An electron outside a neutral metal sphere

The sphere has radius a = 60 and charge 0, and the electron has ℓ = 1. At height z, with the centrifugal term included, v = 0.25/z − 0.25/(z + 120) − 31/(z + 60)². In atomic units H = −½ d²/dz² + V on the continuum z > 0, with a hard wall at 0 and V = −v. Enclose E, the lowest level.

Bounds are rounded outwards (lower ones down, upper ones up). Gaps and percentages come from the printed numbers.

Near 0, v ≈ 0.25/z − 77/7200, and far out v ≈ −1/(z + 60)² + 108000/(z + 60)⁴.

The positive function ψ = z (z + 47)^(−2.303) exp(−0.201z) has
  Hψ/ψ = V − 0.0202005 + 0.25/z − 0.511903/(z + 47) − 3.8034045/(z + 47)².
Interval arithmetic shows that this exceeds −0.0222 everywhere, so by Barta's theorem E does too.
Some values, each from the unrounded v:
z | z·v | V | Hψ/ψ
0.2 | 0.248 | −1.24 | −0.0221
0.6 | 0.244 | −0.406 | −0.0221
2 | 0.230 | −0.115 | −0.0221
3 | 0.220 | −0.0735 | −0.0221
5 | 0.203 | −0.0407 | −0.0221
6 | 0.195 | −0.0326 | −0.0221
9 | 0.174 | −0.0193 | −0.0221
20 | 0.117 | −0.00587 | −0.0221
30 | 0.0852 | −0.00284 | −0.0220

Temple's E ≥ ⟨H⟩ − variance/(ρ − ⟨H⟩) needs a floor ρ under all but one level. Counting nodes in a staircase below V gives ρ = −0.0019. The trial φ = z exp(−0.25z) has Hφ = z (−0.03125)exp(−0.25z) + (V + 0.25/z)φ, so ⟨H⟩ ≈ 0.031250 − 0.053343 = −0.022093, the first term being kinetic, with variance 5.68e-7. Subtracting 5.68e-7/0.0202 gives E ≥ −0.02213.

Lehmann's and Ritz's bounds from z (1 + (α − 0.25)z)exp(−αz), with a geometric sequence of α chosen afresh in each row. The moments (uncertified) are Ritz's, and the variance is that of the mixture with the highest Temple bound. Gaps are relative to the binding at the best upper bound.
functions | first α | ratio | ⟨z⟩ | ⟨v⟩ | variance | lower | upper | gap/binding | seconds, given the α
1 | 0.25 | – | 6.00 | 0.0533 | 5.7e-7 | −0.022121 | −0.022092 | 0.0013 | 0.006
2 | 0.24 | 1.2 | 6.17 | 0.0520 | 2.8e-8 | −0.02211037 | −0.02210966 | 3.2e-5 | 0.009
3 | 0.2 | 1.2 | 6.17 | 0.0520 | 1.2e-9 | −0.022110165 | −0.022110153 | 5.4e-7 | 0.01

So −0.022110165 ≤ E ≤ −0.022110153. Half of the variance comes from z < 9.5 with one function, and from z < 25 with 3. Relative to the binding energy, the earlier lower bound falls short of the best upper one by 0.41% (Barta). The state is bound by about 602 meV, 0.33 nm above the wall on average.

Some low levels:
level | lower | upper
1 | −0.022111 | −0.022110
2 | −0.001739 | −0.001738
Two more cases were skipped as too weakly bound, if bound at all.